Boundary terms in a cluster bound for the extended Hubbard model on the orthogonal-dimer chain at n = 1

Spin-½ electrons move on an infinite one-dimensional lattice with sites A, B, C and D in each cell. Each cell's bonds, with the far end's cell offset in brackets, are of three types:
  α (sides): A–B, A–C, B–D, C–D
  β (dimers): B–C
  γ (dimers): D–A(1)
Each site has three bonds.

  H = Σ_bonds [−t T_ij + V q_i q_j] + Σ_sites (U/2) q_i²,

with T_ij = Σ_σ (c†_iσ c_jσ + h.c.) and q_i = n_i − 1. Here t = 1, V = 1.5 and U = 6. There is n = 1 electron per site, and e is the ground-state energy per site.

Take the cluster A0 B0 C0 D0 A1, with sites numbered 1 to 5 in that order. Sites are named by position, so B1 is site B of cell 1. Which equalities between the means of equivalent operators raise its lower bound on e most, starting from equal weights?

Bounds are rounded outwards (lower ones down, upper ones up). Gaps and percentages come from the printed numbers.

Averaging a ground state over the lattice's symmetries keeps its energy and gives equivalent terms equal means. The equivalent sites are A ~ D and B ~ C. So if a cluster operator h has the same total coefficient, for each type of term, as one cell of H − μ Σ q_i, then 4e = ⟨h⟩, which is at least the lowest level λ of h over all sectors of particle number and Sᶻ. Each bound has its own best μ, and a cluster's means refer to a mixture of the lowest states of h with the right density. The cluster has the bonds α 12 13 24 34, β 23, γ 45. Equal weights give
  h = −(T_12 + T_13 + T_23 + T_24 + T_34 + T_45) + 2(q_1² + q_4² + q_5²) + 3(q_2² + q_3²) + 1.5(q_1 q_2 + q_1 q_3 + q_2 q_3 + q_2 q_4 + q_3 q_4 + q_4 q_5) − μ[(2/3)(q_1 + q_4 + q_5) + (q_2 + q_3)],
and e ≥ −0.7507 at μ ≈ −0.78. The largest sector has 100 states. Some of the means that should agree are (uncertified)
  q_1² 0.232, q_4² 0.292, q_5² 0.224;
  T_12 0.999, T_24 0.570;
  q_1 q_2 −0.101, q_2 q_4 −0.051;
  q_1 −0.065, q_4 −0.024, q_5 0.002.

Upper bounds come from trial states. Uncorrelated sites, filled at random so as to minimize just the on-site terms, have energy 0. A Hartree–Fock state in a doubled cell (local spins up to 0.43, hardly any net spin) gives e ≤ −0.4976. Matrix-product states of bond dimension 16, 40 and 100 give e ≤ −0.5674, −0.5699 and −0.5702. A gap is the distance from a lower bound to −0.5702, relative to the energy 0.5702 gained over the uncorrelated sites.

If operators F and G are equivalent in the lattice, a multiple of F − G may be added to h, and the best one forces ⟨F⟩ = ⟨G⟩. Below, operators are averaged over the permutations generated by (2 3). We write S_i for the spin at i, X_ij = Σ_σ (c†_iσ c_jσ + h.c.)(n_i,−σ − ½), Y_ij = Σ_σ (c†_iσ c_jσ + h.c.)(n_i,−σ − n_j,−σ)², S_ij = ½ c†_i σ c_j + h.c. (σ being the Pauli matrices) and R_kij = c†_k↑ c†_k↓ (c_i↓ c_j↑ + c_j↓ c_i↑) + h.c. For the five types of operator whose means disagree most, among simple ones on up to three orbitals, imposing just the most violated relation gives
  Y_12 − Y_24, with mean 0.458: e ≥ −0.7213;
  T_12 − T_24, with mean 0.429: e ≥ −0.7285;
  S_2·S_4 − S_1·S_2, with mean 0.204: e ≥ −0.7204;
  q_4² T_12 − q_1² T_24, with mean 0.164: e ≥ −0.7220;
  R_123 − R_423, with mean 0.115: e ≥ −0.7392.
Each step below makes such trials and keeps the best, reoptimizing all coefficients. An arrow is a translation, and ~ another symmetry.
step | F | G | their sites | ⟨F⟩, ⟨G⟩ before | both after | lower bound | its rise as a share of the starting gap
1 | S_2·S_4 | S_1·S_2 | B0 D0 ~ A0 B0 | −0.128, −0.332 | −0.173 | −0.7204 | 17%
2 | q_4² | q_5² | D0 ~ A1 | 0.279, 0.191 | 0.263 | −0.6999 | 11%
3 | Y_12 | Y_24 | A0 B0 ~ B0 D0 | 0.641, 0.389 | 0.395 | −0.6842 | 8.7%
4 | q_5² | q_1² | A1 → A0 | 0.288, 0.113 | 0.247 | −0.6581 | 14%
5 | S_2·S_34 | S_2·S_13 | B0 C0 D0 ~ B0 A0 C0 | −0.073, −0.107 | −0.082 | −0.6560 | 1.2%
6 | q_5 q_4² | q_4 q_5² | A1 D0 ~ D0 A1 | 0.030, −0.027 | 0.001 | −0.6546 | 0.8%
7 | q_2 T_13 | q_2 T_34 | B0 A0 C0 ~ B0 C0 D0 | −0.036, −0.053 | −0.024 | −0.6542 | 0.2%
8 | q_4 T_12 | q_1 T_24 | D0 A0 B0 ~ A0 B0 D0 | 0.011, −0.027 | 0.013 | −0.6537 | 0.3%
9 | X_12 | X_42 | A0 B0 ~ D0 B0 | 0.004, −0.014 | −0.013 | −0.6534 | 0.2%

At step 2 the largest mismatch, 0.157 between Y_12 and Y_24, would have gained 0.0062, against 0.0205 for the one kept. Steps 1, 3, 5, 6, 7, 8 and 9 bring in operators that h did not contain. Rounded to three decimals, the final certificate, at μ = −0.216, adds to h
  −0.039(S_2·S_4 − S_1·S_2) + 2.863(q_4² − q_5²) + 0.978(Y_12 − Y_24) + 1.197(q_5² − q_1²) + 0.627(S_2·S_34 − S_2·S_13) + 0.152(q_5 q_4² − q_4 q_5²) + 0.301(q_2 T_13 − q_2 T_34) + 0.22(q_4 T_12 − q_1 T_24) + 0.157(X_12 − X_42).
With 0, 1, 2, … electrons the lowest levels are about 20.14, 10.04, 1.64, −1.65, −2.613, −2.613, −2.21, −1.14, 4.16, 11.32, 21.86. The proved minimum gives e ≥ −2.6133/4 ≥ −0.6534.

Optimizing the weights of H's terms imposes 6 relations and gives −0.6572. Whole families, with P_ij = c†_i↑ c†_i↓ c_j↓ c_j↑ + h.c., add to that:
family | more relations | lower bound | share of that gap closed
+ S_k·S_ij | 3 | −0.6528 | 5.1%
+ S_i·S_j | 1 | −0.6530 | 4.8%
+ Y_ij | 1 | −0.6533 | 4.5%
+ q_k² S_i·S_j | 3 | −0.6540 | 3.7%
+ q_k S_i·S_j | 3 | −0.6560 | 1.4%
+ q_i² q_j² | 1 | −0.6561 | 1.3%
+ q_k² T_ij | 3 | −0.6565 | 0.8%
+ q_k T_ij | 3 | −0.6567 | 0.6%
+ X_ij | 4 | −0.6568 | 0.5%
+ q_i q_j² | 4 | −0.6570 | 0.2%
+ R_kij | 3 | −0.6571 | 0.1%
+ the families on up to two orbitals together | 12 | −0.6519 | 6.1%
+ the families on up to three orbitals together | 31 | −0.6508 | 7.4%
The first eight families' largest mismatches at the optimized weights are S_1·S_23 −0.004 against S_4·S_23 −0.104; S_2·S_4 −0.223 against S_1·S_2 −0.281; Y_12 0.684 against Y_24 0.636; q_2² S_3·S_4 −0.009 against q_2² S_1·S_3 −0.026; q_1 S_2·S_3 0.010 against q_4 S_2·S_3 0.002; q_1² q_2² 0.088 against q_2² q_4² 0.083; q_1² T_23 0.065 against q_4² T_23 0.053; q_4 T_23 −0.140 against q_1 T_23 −0.156.
The families P_ij and q_k q_i q_j, with two relations in all, gain next to nothing alone and have no row. The last row took 0.4 s from a warm start, and the nine chosen relations reach 97% of its gain over their starting point.

The gap 0.0806 of the best bound splits among the terms of H by the difference of their uncertified means:
term | coefficient per site | mean in the bound | in the best trial state | part of the gap
q_i² on A and D | 1.5 | 0.251 | 0.187 | −0.096
q_i² on B and C | 1.5 | 0.178 | 0.134 | −0.066
T_ij on α bonds | −1 | 0.796 | 0.742 | 0.054
q_i q_j on α bonds | 1.5 | −0.074 | −0.060 | 0.021
T_ij on β bonds | −0.25 | 0.187 | 0.073 | 0.029
q_i q_j on β bonds | 0.375 | −0.026 | −0.009 | 0.006
T_ij on γ bonds | −0.25 | 1.136 | 0.703 | 0.108
q_i q_j on γ bonds | 0.375 | −0.125 | −0.058 | 0.025

Result: −0.6508 ≤ e ≤ −0.5702, a gap of 14%. The lower bound comes from adding the families on up to three orbitals together, by a separate certificate that is not shown. The best mean-field energy found, −0.4976, is too high by 0.0726 to 0.1532.